Barta's bound for the Heisenberg model on a 12-site fragment of the honeycomb lattice

For 12 spins 1/2, H = Σ Sᵢ·Sⱼ over 11 bonds: 1–2, 1–3, 2–4, 4–5, 5–6, 6–7, 6–10, 8–11, 9–10, 9–12, 11–12. Bound the lowest energy E with total Sᶻ = 1, and the step from E to the lowest energy with Sᶻ = 2.

Bounds are rounded outwards (lower ones down, upper ones up) unless marked “about”. Errors and the step's range come from the printed bounds.

Rotating the sublattice {1,4,6,9,11} by π about z (Marshall) makes every exchange element −1/2, so E ≥ min Hψ/ψ for any ψ > 0 on the 792 configurations with 5 spins down. By Lieb–Mattis the ground state has spin (7 − 5)/2 = 1, so E is its energy. If a counts antiparallel bonds, ψ = 1 has Hψ/ψ = 2.75 − a. As a is at most 11 and averages 11×2×5×7/(12×11) = 35/6, −8.25 ≤ E ≤ −3.083.

Take ψ = tᵃ with t = 1.43. Exchanging an antiparallel bond's spins adds −½t^(the change in a) to the diagonal energy. The worst configuration at each a:
a | configurations | down spins of the worst | Hψ/ψ
11 | 1 | {1,4,6,9,11} | −2.75 − ½(2t⁻¹ + 7t⁻² + 2t⁻³) ≥ −5.503
10 | 4 | {1,4,6,8,9} | −2.25 − ½(t + 1 + t⁻¹ + 5t⁻² + 2t⁻³) ≥ −5.380
9 | 27 | {1,5,6,9,11} | −1.75 − ½(t² + 2 + 3t⁻¹ + 3t⁻²) ≥ −5.555
8 | 88 | {1,5,6,8,9} | −1.25 − ½(t² + t + 3 + 2t⁻¹ + t⁻²) ≥ −5.432
7 | 151 | {1,2,6,10,11} | −0.75 − ½(2t² + 2t + 2 + t⁻¹) ≥ −5.575
6 | 190 | {3,4,5,8,9} | −0.25 − ½(t³ + t² + 2t + 2) ≥ −5.165
5 | 169 | {2,4,8,9,10} | 0.25 − ½(t³ + 3t² + t) ≥ −4.995
4 | 108 | {2,4,5,9,12} | 0.75 − ½(t³ + 3t²) ≥ −3.780
3 | 42 | {1,3,5,6,7} | 1.25 − ½(t³ + 2t²) ≥ −2.258
2 | 10 | {2,4,5,6,7} | 1.75 − ½(t³ + t²) ≥ −0.735
1 | 2 | {1…5} | 2.25 − ½(t³) ≥ 0.787
So E ≥ −5.575. Raising t worsens the row a = 7, and lowering it a = 9. Numerically, those values of a hold 12% and 29% of the true state's weight.

For comparison, H is the sum of the stars of 2 and 3 bonds around {1,4,6,9,11}, with the minima −(2 + 2)/4 and −(3 + 2)/4, so E ≥ −4×1 − 1.25 = −5.25.

The eigenvector certifies −4.93460 ≤ E ≤ −4.93459. Barta's and Rayleigh's bounds, each optimized, with parameters counted after symmetry and errors relative to that upper end:
  tᵃ (1 parameter): −5.557 (13%) and −4.570 (7.4%)
  a factor per bond and site (12 parameters): −5.148 (4.3%) and −4.727 (4.2%)
  + pairs at distance 2 (18 parameters, 0.1 s): −5.080 (2.9%) and −4.858 (1.6%)
  + all pairs (35 parameters, 0.1 s): −4.984 (1.0%) and −4.93383 (0.015%)
Rayleigh's best t is about 1.832, and at its unrounded value Barta's bound is about −8.8.

With 4 spins down, such functions give [−4.103, −4.0426]. So by them alone the step lies between −4.103 + 4.93383 = 0.83083 and −4.0426 + 4.984 = 0.9414. That sector's eigenvector certifies [−4.04519, −4.04518], and the two eigenvectors narrow the difference to [0.8894, 0.88942].